Bose–Hubbard model on the triangular bilayer at fixed chemical potential: moment bootstrap

Each site of the infinite triangular bilayer (one layer directly above the other) holds any number of bosons, n = b†b. A site has 6 in-plane bonds and 1 interlayer bond.
H = −Σ_in-plane (b_i†b_j + h.c.) − 2 Σ_interlayer (b_i†b_j + h.c.) + 5 Σ n_i(n_i − 1) − Σ n_i.
Bound e, the lowest energy per site over all particle numbers.

Bounds and proved ranges are rounded outwards (lower ends down, upper ends up). Gaps come from the rounded bounds.

For a first lower bound, dropping (b_i − b_j)†(b_i − b_j) ≥ 0 from every bond leaves 5n(n − 1) − 9n on each site. For n = 0, 1, 2, … this convex function starts 0, −9, −8, 3, so e ≥ −9.

Trial states give the upper bounds −5.559 from a mean-field product with ⟨n⟩ = 1.15 and |⟨b⟩| = 1.01; −5.603 from a product of clusters of 4 sites.

The bootstrap works with the moments of a large periodic lattice's ground state, which stays a ground state when averaged over the space group, complex conjugation and the global phase. Let 1 be a neighbour of site 0 across an in-plane bond and 2 be a neighbour across an interlayer bond, and average over the choices. Then
e = −⟨n⟩ + 5⟨b†²b²⟩ − 6⟨b₀†b₁⟩ − 2⟨b₀†b₂⟩.
Minimizing this under constraints that the ground state obeys gives a lower bound. For any operators O, the matrix ⟨O†O′⟩ is positive (positivity), and ⟨[H, O]⟩ = 0 (stationarity). As no O can lower the energy, the matrix G(O, O′) = ½⟨O†[H, O′] + O′†[H, O]⟩ is positive too (stability). For example,
G(b, b) = ⟨n⟩ − 10⟨b†²b²⟩ + 6⟨b₀†b₁⟩ + 2⟨b₀†b₂⟩
G(b†, b†) = −1 + 19⟨n⟩ + 10⟨b†²b²⟩ − 6⟨b₀†b₁⟩ − 2⟨b₀†b₂⟩
G(n, n) = 6⟨b₀†b₁⟩ + 2⟨b₀†b₂⟩
G(b², b²) = −8⟨b†²b²⟩ − 20⟨b†³b³⟩ + 12⟨b₀†²b₀b₁⟩ + 4⟨b₀†²b₀b₂⟩
G(b†b², b†b²) = −9⟨b†²b²⟩ − 29⟨b†³b³⟩ − 10⟨b†⁴b⁴⟩ + 12⟨b₀†²b₀b₁⟩ + 4⟨b₀†²b₀b₂⟩ + 6⟨b₀†³b₀²b₁⟩ + 2⟨b₀†³b₀²b₂⟩
G(b†², b†²) = 16 + 152⟨n⟩ + 128⟨b†²b²⟩ + 20⟨b†³b³⟩ − 24⟨b₀†b₁⟩ − 8⟨b₀†b₂⟩ − 12⟨b₀†²b₀b₁⟩ − 4⟨b₀†²b₀b₂⟩
G(b, b†b²) = −9⟨b†²b²⟩ − 10⟨b†³b³⟩ + 6⟨b₀†²b₀b₁⟩ + 2⟨b₀†²b₀b₂⟩

The first rung is positivity for the operators 1, b₀², b₀³, and b, b† and n on site 0 and its 7 neighbours. Later rungs add stationarity and stability, which grow with the moments in use, and these groups of operators with their adjoints (not counting any that the first rung has):
hops (14 operators): b_i†b_j, n_j on bonds at site 0
far (36 operators): b within two steps
cubics (72 operators): b_i, n_i b_i, n_i b_j, b_i†b_j² on the hops' bonds
pairs (29 operators): b_i², b_i b_j there
quartics (43 operators): b_i†²b_i², b_i†²b_i b_j, n_i n_j there
integers: ⟨O†(n₀ − m)(n₀ − m − 1)O′⟩ is positive, for m = 0…3 and O of degree 2 or less
Each dual certificate is checked in interval arithmetic. Its residual is controlled by a priori bounds ⟨b†ᵏbᵏ⟩ ≤ 1.9, 1.8, 2.0, 2.7, … for k = 1, 2, …, which follow from G(bᵏ, bᵏ) ≥ 0.

Each row keeps the earlier constraints. Where there was a choice, the first column shows the gap that each candidate would leave, and the best was taken. Gaps to −5.603 are relative to the size of the best trial state's hopping energy, which is 8.24.
gap if added | added | moments | largest matrix | e ≥ | gap | seconds (other candidates excluded)
– | first rung | 13 | 9 | −9.801 | 51% | 0.03
– | stationarity and stability | 22 | 9 | −9.801 | 51% | 0.02
hops 9.5%, far 51%, cubics 11%, pairs 51%, quartics 37%, integers 41% | hops | 125 | 23 | −6.385 | 9.5% | 0.08
far 9.4%, cubics 5.5%, pairs 6.7%, quartics 4.8%, integers 9.5% | quartics | 314 | 66 | −6.000 | 4.8% | 0.4
far 4.8%, cubics 4.2%, pairs 4.8%, integers 4.6% | cubics | 842 | 66 | −5.947 | 4.2% | 4
far 3.1%, pairs 4.2%, integers 4.2% | far | 1121 | 66 | −5.858 | 3.1% | 8
pairs 3.1%, integers 3.1% | pairs | 1121 | 66 | −5.857 | 3.1% | 8
– | integers | 1121 | 66 | −5.855 | 3.1% | 6
The last rung has 97 stationarity equations. Its gap is 6.9% without stability, 5.5%* without quartics, 4.8% without hops, 4.5% without cubics, 4.1% without far and still 3.1% without any one of stationarity, pairs or integers. An asterisk means that the solver stalled short of the optimum, and the entry is the best that was certified with those constraints or some of them.

Some optimal moments of the first and last rungs follow. They are uncertified, and quantities at an optimum use their unrounded values. Extremizing a moment on the last rung, with the energy held below the best trial state's, proves a range for it. A dash marks a first-rung moment that isn't in e, or a range that wasn't calculated.
moment | first rung | last rung | proved range
⟨n⟩ | 1.40 | 1.17 | 1.09 to 1.24
⟨b†²b²⟩ | 0.56 | 0.74 | 0.61 to 0.85
⟨b₀†b₁⟩ | 1.40 | 1.04 | 0.93 to 1.10
⟨b₀†b₂⟩ | 1.400 | 1.060 | –
⟨n₀n₁⟩ | – | 1.310 | –
⟨b†³b³⟩ | – | 0.250 | –
At the last optimum, G(b, b†b²)² ≤ G(b, b) G(b†b², b†b²) reads 1.87² ≤ 2.16 × 3.60. The density is strictly between 1 and 2, which excludes a Mott insulator of integer filling. In all, −5.855 ≤ e ≤ −5.603. Fitted to the last rung's moments, the operator A ≈ b₀ + 0.56n₀b₀ − 0.16 Σ_in-plane b_j − 0.41 Σ_interlayer b_j + 0.017n₀ Σ_in-plane b_j + 0.016n₀ Σ_interlayer b_j − 0.021 Σ_in-plane n_j b_j − 0.12 Σ_interlayer n_j b_j has ⟨A†A⟩ = 0.00088 before rounding, against 1.2 for its first term alone, so its square is a nearly tight constraint.

With stationarity, stability, hops, quartics and cubics added, at other chemical potentials:
coefficient of Σ n | e ≥ | trial state's e | ⟨n⟩
4 | −1.43 | −1.21 | 0.44 to 0.70
3/2 | −3.34 | −3.05 | 0.74 to 1.00
−7/2 | −9.23 | −8.83 | 1.29 to 1.53
−6 | −13.17 | −12.72 | 1.56 to 1.80